Bounds from concavity in the Kondo lattice model on the frustrated diamond chain at n = 1

Spin-½ electrons move on an infinite one-dimensional lattice with sites A, B and C in each cell. Each site i also has a localized spin ½, labelled i′. Each cell's bonds, with the far end's cell offset in brackets, are of two types:
  α (sides): A–B, A–C, B–A(1), C–A(1), with t = 1
  β (short diagonals): B–C, with t = 0.8
Coordination numbers are 4 for A, and 3 for B and C.

  H = −Σ_bonds t T_ij + Σ_sites J_K S_i·S_i′,

with T_ij = Σ_σ (c†_iσ c_jσ + h.c.), n_i = n_i↑ + n_i↓ and S_i the spin at i. Here J_K = 6. There is n = 1 electron per site, and e is the ground-state energy per site. What do energy bounds at other values of J_K prove about w = ⟨∂H/∂J_K⟩ per site, in any ground state at J_K = 6?

Bounds on e and w are rounded outwards (lower ones down, upper ones up). Gaps come from the printed numbers.

Here w = (1/3)⟨S_i·S_i′ on A⟩ + (2/3)⟨S_i·S_i′ on B and C⟩, averaged over equivalent terms. The ground state at J_K = 6 is a trial state at any other J_K, so e(J_K) ≤ e(6) + (J_K − 6)w. A lower bound at a larger J_K therefore limits w from below, and one at a smaller J_K from above.

Lower bounds come from Anderson's argument. In a symmetry-averaged state equivalent terms have equal means, so one cell of H − μ Σ n_i has the same mean as any cluster operator h with the same total coefficient for each type of term. That mean is at least the lowest level of h over all particle numbers. The equivalent sites are B ~ C. The coefficients are optimized on the sites A0 B0 C0, and then on A0 B0 C0 A1 B1, there with T_ij and S_i·S_j allowed on further pairs, in 6 s a point. Sites are named by position, so B1 is site B of cell 1. Upper bounds are from matrix-product states of bond dimension up to 56. The gap between the two is given relative to the energy that the upper bound gains over uncorrelated sites, filled at random so as to minimize just the on-site terms.

At J_K = 6, with sites numbered from 1 as listed, the coefficients on three sites, at μ = 0, round to
  h = −4(T_12 + T_13)/2 − 0.8 T_23 + 6 S_1·S_1′ + 12(S_2·S_2′ + S_3·S_3′)/2.
With 0, 1, 2, … electrons the lowest levels are about 0.00, −6.79, −11.16, −14.499, −11.31, −6.31, 0.00. The proved minimum gives e ≥ −14.4991/3 ≥ −4.8331.

At J_K = 12, the coefficients on three sites, at μ = 0, round to
  h = −4(T_12 + T_13)/2 − 0.8 T_23 + 12 S_1·S_1′ + 24(S_2·S_2′ + S_3·S_3′)/2.
The levels are about 0.00, −11.02, −19.72, −27.486, −20.02, −10.72, 0.00. The proved minimum gives e ≥ −27.4859/3 ≥ −9.1620.

The table's other lower bounds, including all those on 5 sites, come from separate certificates that are not shown. Unless stated otherwise, what follows uses the better lower bound in each row.
J_K | lower bound, 3 sites | lower bound, 5 sites | upper bound | uncorrelated sites | gap
0 | −1.9044 | −1.4787 | – | – | –
1.5 | −2.2705 | −1.8438 | – | – | –
3 | −2.9311 | −2.6453 | −2.5926 | −2.2500 | 15%
4.5 | −3.8266 | −3.6373 | – | – | –
6 | −4.8331 | −4.6956 | −4.6725 | −4.5000 | 13%
9 | −6.9678 | −6.8796 | – | – | –
12 | −9.1620 | −9.0970 | −9.0860 | −9.0000 | 13%
18 | −13.6073 | −13.5646 | – | – | –
24 | −18.0803 | −18.0484 | – | – | –

The chords from J_K = 6 are:
  to 0: w ≤ (−4.6725 + 1.4787)/6 ≤ −0.532
  to 1.5: w ≤ (−4.6725 + 1.8438)/4.5 ≤ −0.628
  to 3: w ≤ (−4.6725 + 2.6453)/3 ≤ −0.675
  to 4.5: w ≤ (−4.6725 + 3.6373)/1.5 ≤ −0.690
  to 9: w ≥ (−6.8796 + 4.6725)/3 ≥ −0.736
  to 12: w ≥ (−9.0970 + 4.6725)/6 ≥ −0.738
  to 18: w ≥ (−13.5646 + 4.6725)/12 ≥ −0.742
  to 24: w ≥ (−18.0484 + 4.6725)/18 ≥ −0.744
So −0.736 ≤ w ≤ −0.690, from J_K = 9 and 4.5. The trial state has −0.721 (uncertified). With three sites the range is −0.745 to −0.580.

At J_K = 3 the best chords go to 4.5 and 1.5: w ≥ (−3.6373 + 2.5926)/1.5 ≥ −0.697 and w ≤ (−2.5926 + 1.8438)/1.5 ≤ −0.499, against −0.641 in the trial state.
At J_K = 12 the best chords go to 18 and 9: w ≥ (−13.5646 + 9.0860)/6 ≥ −0.747 and w ≤ (−9.0860 + 6.8796)/3 ≤ −0.735, against −0.743 in the trial state.
Thus w falls by at least 0.038 from J_K = 3 to 12. Concavity also fills in the table: e(7.5) is at least the average of −4.6956 and −6.8796, so at least −5.7876, and at most −4.6725 + 1.5 × (−0.690) ≤ −5.7075.